OHe⁹⁺ at a bond length of 0.25, 3sσ state: a lower bound for an excited state, by cutting at its nodes

An electron moves around two fixed nuclei on the z axis: A, of charge 8, at z = −0.125, and B, of charge 2, at z = 0.125. Its distances are a from A and b from B. In atomic units, without the constant Coulomb energy between A and B,
  H = −∇²/2 + V, with V = −8/a − 2/b.
Use the prolate spheroidal coordinates λ = 4(a + b) and μ = 4(a − b), and let p = λ² − μ², so that λ ≥ 1, −1 ≤ μ ≤ 1 and V = 48μ/p − 80λ/p. The eigenfunctions with angular momentum 0 about the axis can be taken to be a function of λ times a function of μ. E is the energy of the one with two nodes in λ and no nodes in μ, named here by its united-atom limit. Numerically, E ≈ −5.11145 (computed). The task is to prove E ≥ −5.12 without a basis set.

On functions of λ and μ, 0.03125p(H + 5.12) acts as the sum of
  L = −(λ² − 1)∂²/∂λ² − 2λ∂/∂λ + 0.16λ² − 2.5λ and
  M = −(1 − μ²)∂²/∂μ² + 2μ∂/∂μ + 1.5μ − 0.16μ².
Let F be L's eigenvalue with two nodes, and G be M's with no nodes. If −5.12 is replaced by a higher energy, F + G falls, because p > 0, and it vanishes at E. So the claim is that F + G ≥ 0. Numerically F ≈ 0.40803 and G ≈ −0.39836, so the two lower bounds can afford to lose 0.00967 between them.

To bound an eigenvalue with n nodes, cut the range at any n points. Vanishing there is n conditions, so by the min–max principle the eigenvalue is at least the lowest of the pieces' own lowest eigenvalues, for functions that vanish at the cuts. Nothing is lost if the cuts are at the true nodes. By Barta's inequality, a piece's lowest eigenvalue is at least the infimum of w = Lφ/φ, or Mφ/φ, for any smooth φ that is positive inside it. Take φ to be exp(−S) times a factor that vanishes at the cuts, with separate coefficients in S on each piece. Each round works on one variable, and first tries moving its cuts, if any are free to move. If there are none, or that wins back too little of the loss, it adds a term instead. The terms to try are drawn at random from a short list, with some constants sized from the computed mean of λ on its outermost piece. They are judged by the total over the pieces, since moving the cuts can share out a gain. Optimized values are only computed. The losses come from the printed numbers, as does the final percentage, which is rounded up.

A hydrogen-like 3s orbital with this energy has its radial nodes at r ≈ 0.198 and 0.739. At that distance from the axis in the midplane, λ = √(1 + 64r²), so first cut at λ = 1.9 and 6. With only λ in S, some piece has no bound (computed), so include ln(λ) too.
On 1 ≤ λ ≤ 1.9, with φ = (1.9 − λ) exp(−αλ − β ln(λ)),
  w = −β(λ² − 1)/λ² + 2β + (2α − 2.5)λ + 0.16λ² − 2β(λ² − 1)/(λ(1.9 − λ)) − 2α(λ² − 1)/(1.9 − λ) + 2λ/(1.9 − λ) − (β/λ + α)²(λ² − 1).
The best choice is α ≈ 0.728 and β ≈ −0.045, for which inf w ≈ 1.25.
On 1.9 ≤ λ ≤ 6, with φ = (6 − λ)(λ − 1.9) exp(−αλ − β ln(λ)),
  w = −β(λ² − 1)/λ² + 2β + (2α − 2.5)λ + 0.16λ² + 2β(7.9 − 2λ)(λ² − 1)/(λ(6 − λ)(λ − 1.9)) − (2 + 15.8λ − 6λ²)/((6 − λ)(λ − 1.9)) + 2α(7.9 − 2λ)(λ² − 1)/((6 − λ)(λ − 1.9)) − (β/λ + α)²(λ² − 1).
The best choice is α ≈ 0.3537 and β ≈ 0.2478, for which inf w ≈ 0.10.
On λ ≥ 6, with φ = (λ − 6) exp(−αλ − β ln(λ)),
  w = −β(λ² − 1)/λ² + 2β + (2α − 2.5)λ + 0.16λ² + 2β(λ² − 1)/(λ(λ − 6)) + 2α(λ² − 1)/(λ − 6) − 2λ/(λ − 6) − (β/λ + α)²(λ² − 1).
The best choice is α ≈ 0.400 and β ≈ −1.22, for which inf w ≈ −1.13.

μ needs no cut.
On −1 ≤ μ ≤ 1, with φ = exp(−αμ),
  w = −α²(1 − μ²) + (1.5 − 2α)μ − 0.16μ².
The best choice is α ≈ 0.633, for which inf w ≈ −0.458.

Round 1. The bounds lose 1.5 on F and 0.060 on G, so work on F. The lowest piece is λ ≥ 6. A piece's level rises as it shrinks, so adjust the cuts numerically, towards equal bounds. Rounded, the new cuts are at λ = 2.192 and 6.656, and inf w on the pieces is 0.328, 0.332 and 0.328.

Round 2. The bounds lose 0.080 on F and 0.060 on G, so work on F. An attempt to move the cuts gains little. The piece whose bound is furthest below its own computed level is λ ≥ 6.656, where the best S is about 0.4λ − 1.356 ln(λ), for which w is 13.755, 0.979, 0.347, 1.393 and 4.134 at λ = 6.9, 8.5, 11.7, 19.5 and 35. Try another term in S:
  term | inf w on each piece
  λ² | 0.340, 0.337, 0.328
  1/(1 + λ) | 0.337, 0.339, 0.632
  ln(10 + λ) | 0.339, 0.338, 0.620
  λ³ | 0.339, 0.336, 0.328
  ln(1 + λ) | 0.338, 0.340, 0.636
On the unbounded piece, λ² or λ³ would send w to −∞, so neither is ever used there, and the last entry in such a row is just the old bound.
Keep ln(1 + λ), which has the highest total, so that S = αλ + β ln(λ) + γ ln(1 + λ).

Round 3. The bounds lose 0.070 on F and 0.060 on G, so work on F. The lowest piece is 1 ≤ λ ≤ 2.192. A piece's level rises as it shrinks, so adjust the cuts numerically, towards equal bounds. Rounded, the new cuts are at λ = 2.1658 and 6.567, and inf w on the pieces is 0.4043, 0.4038 and 0.4043.

Round 4. The bounds lose 0.0042 on F and 0.060 on G, so work on G. The best S is about 0.63μ, for which w is −0.421, −0.458, −0.397, −0.263 and −0.053 at μ = −0.9, −0.5, 0, 0.4 and 0.8. Try another term in S:
  term | inf w
  1/(2 + μ) | −0.4371
  1/(2 − μ) | −0.4301
  ln(2 + μ) | −0.4309
  ln(1 + μ²) | −0.4221
Keep ln(1 + μ²), so that S = αμ + β ln(1 + μ²).

Round 5. The bounds lose 0.0042 on F and 0.024 on G, so work on G. The best S is about 0.7033μ + 0.054 ln(1 + μ²), for which w is −0.389, −0.418, −0.387, −0.422 and −0.313 at μ = −0.9, −0.5, 0, 0.4 and 0.8. Try another term in S:
  term | inf w
  μ⁶ | −0.4141
  μ² | −0.4050
  ln(2 − μ) | −0.4082
  μ⁴ | −0.4081
Keep μ², so that S = αμ + β ln(1 + μ²) + γμ².

Round 6. The bounds lose 0.0042 on F and 0.0066 on G, so work on G. The best S is about 0.69792μ + 0.0132 ln(1 + μ²) + 0.0286μ², for which w is −0.4047, −0.4043, −0.4035, −0.3951 and −0.2971 at μ = −0.9, −0.5, 0, 0.4 and 0.8. Try another term in S:
  term | inf w
  μ⁴ | −0.40495
  ln(2 − μ) | −0.39922
  1/(2 − μ) | −0.40006
  ln(2 + μ) | −0.40450
  μ³ | −0.39934
Keep ln(2 − μ), so that S = αμ + β ln(1 + μ²) + γμ² + δ ln(2 − μ).

The bounds are now about 0.40380 and −0.39922, whose sum is safely positive. So it is enough to prove F ≥ 0.402 and G ≥ −0.402. On each piece, try subsets of the terms, and keep the fewest that leave room for rounding. Round their coefficients one at a time, optimizing the rest again. With these rounded coefficients, each piece's inequality is one for a polynomial on an interval, and is proved by Bernstein subdivision:
  1 ≤ λ ≤ 2.1658: φ = (2.1658 − λ) exp(−S) with S = 0.745λ + 0.12 ln(λ) − 0.7 ln(1 + λ) gives w ≥ 0.402
  2.1658 ≤ λ ≤ 6.567: φ = (6.567 − λ)(λ − 2.1658) exp(−S) with S = 0.3998λ − 0.127 ln(1 + λ) gives w ≥ 0.402
  λ ≥ 6.567: φ = (λ − 6.567) exp(−S) with S = 0.39155λ − 5.85 ln(λ) + 5 ln(1 + λ) gives w ≥ 0.402
  −1 ≤ μ ≤ 1: φ = exp(−S) with S = 0.583μ + 0.004 ln(1 + μ²) + 0.016μ² − 0.25 ln(2 − μ) gives w ≥ −0.402
Hence F + G ≥ 0, and E ≥ −5.12, which is within 0.17% of the computed E.